The one-dimensional exponential model of [Li–He]⁺

Four electrons on a continuous line repel by w(r) = exp(−r/2), in atomic units. Fixed nuclei of charges 3 and 2 at x = −2 and 2 attract each with v(x) = −3 exp(−|x + 2|/2) − 2 exp(−|x − 2|/2). E is the lowest singlet, and E′ the lowest triplet. Nuclear repulsion is not included.

Bounds, including those on v and orbital energies, are rounded outwards (lower ones down, upper ones up). Gaps come from the printed numbers.

Cutting the line at ±13 with Neumann conditions can only lower E, and v ≥ −0.014 outside. With one, two, three or four electrons out there, their repulsion dropped and the rest bounded as below, the energy is at least −5.476 − 0.014 = −5.490, −4.102 − 2 × 0.014 = −4.130, −2.373 − 3 × 0.014 = −2.415 or −4 × 0.014 = −0.056. So a lower bound for |x| < 13 holds on the whole line, up to −5.490.

At the nuclei, v(−2) = −3 − 2 exp(−2) = −3.271 and v(2) = −3 exp(−2) − 2 = −2.406. Inside the cuts, orbitals 1 to 6 have energies of at least −2.373, −1.806, −1.410, −0.965, −0.624, −0.351. Dropping w gives E ≥ −2 × 2.373 − 2 × 1.806 = −8.358.

A preliminary trial state gives E ≤ −6.26. Bazley's inequality w ≥ P[P(w + c)⁻¹P]⁻¹P − c holds for any projection P and shift c > 0. If P keeps the orbital products with energy under the cutoff −6.26 + 6c, all others stay at or above −6.26, and a finite matrix gives the bound. Projected singly, the pairs in the orbitals (1,1,2,2), even or odd under exchange, would trade means for harmonic means:
pair | number | ⟨w⟩ | 1/⟨1/(w + 0.02)⟩ − 0.02
(1,1) even | 1 | 0.690 | 0.616
(1,2) odd | 3 | 0.258 − 0.026 ≈ 0.232 | 0.173
(1,2) even | 1 | 0.258 + 0.026 ≈ 0.284 | 0.186
(2,2) even | 1 | 0.584 | 0.405
First order is about −8.358 + 0.690 + 3 × 0.232 + 0.284 + 0.584 ≈ −6.104. The cutoff −6.14 keeps 32 singlets and gives −6.312. The best trial state's main configurations in the first eight orbitals have these uncertified weights.
orbitals | energy | in that matrix's lowest state | in the best trial state
(1,1,2,2) | −2 × 2.373 − 2 × 1.806 = −8.358 | 0.8269 | 0.8269
(1,1,2,3) | −2 × 2.373 − 1.806 − 1.410 = −7.962 | 0.0817 | 0.0757
(1,1,2,4) | −2 × 2.373 − 1.806 − 0.965 = −7.517 | 0.0430 | 0.0426
(1,2,2,3) | −2.373 − 2 × 1.806 − 1.410 = −7.395 | 0.0298 | 0.0263
(1,1,2,5) | −2 × 2.373 − 1.806 − 0.624 = −7.176 | 0.0083 | 0.0096
(1,2,2,4) | −2.373 − 2 × 1.806 − 0.965 = −6.950 | 0.0050 | 0.0066
(1,1,2,6) | −2 × 2.373 − 1.806 − 0.351 = −6.903 | 0.0018 | 0.0027
all others | – | 0.0035 | 0.0096

Rayleigh–Ritz with walls at ±13 gives upper bounds, and gaps are relative to w's effect, 2.09.
c | cutoff | Neumann states | lower | upper | gap | time
0.02 | −6.14 | 32 | −6.312 | −6.258 | 2.6% | 50 ms
0.15 | −5.36 | 91 | −6.285 | −6.264 | 1.0% | 80 ms
0.3 | −4.46 | 250 | −6.277 | −6.266 | 0.53% | 0.13 s
0.5 | −3.26 | 773 | −6.2721 | −6.2668 | 0.25% | 0.39 s
So −6.2721 ≤ E ≤ −6.2668. Removing electrons in turn (the least spin is lowest, by Lieb–Mattis) leaves [Li–He]²⁺ in [−5.4760, −5.4731], costing 0.7908 to 0.7990, then [Li–He]³⁺ in [−4.10134, −4.10126], costing 1.37176 to 1.37474, then [Li–He]⁴⁺ in [−2.37294, −2.37293], costing 1.72832 to 1.72841.

The same method encloses the other state.
state | bound without w (inside the cuts) | main orbitals and weight | lower | upper | minus E
lowest triplet | −7.962 | (1,1,2,3), 75% | −5.8882 | −5.8839 | [0.3786, 0.3882]

Moving the two nuclei gives:
distance | nuclear repulsion | that plus E | E′ − E
3 | 6w(3) = 1.3388 | [−5.4274, −5.4221] | [0.4297, 0.4440]
3.5 | 6w(3.5) = 1.0426 | [−5.459, −5.448] | [0.3998, 0.4197]
4 | 6w(4) = 0.81201 | [−5.4601, −5.4547] | [0.3786, 0.3882]
4.5 | 6w(4.5) = 0.6324 | [−5.462, −5.451] | [0.3544, 0.3754]
5.5 | 6w(5.5) = 0.3836 | [−5.452, −5.440] | [0.3426, 0.3649]
So along this path the total has a local minimum between 3 and 5.5.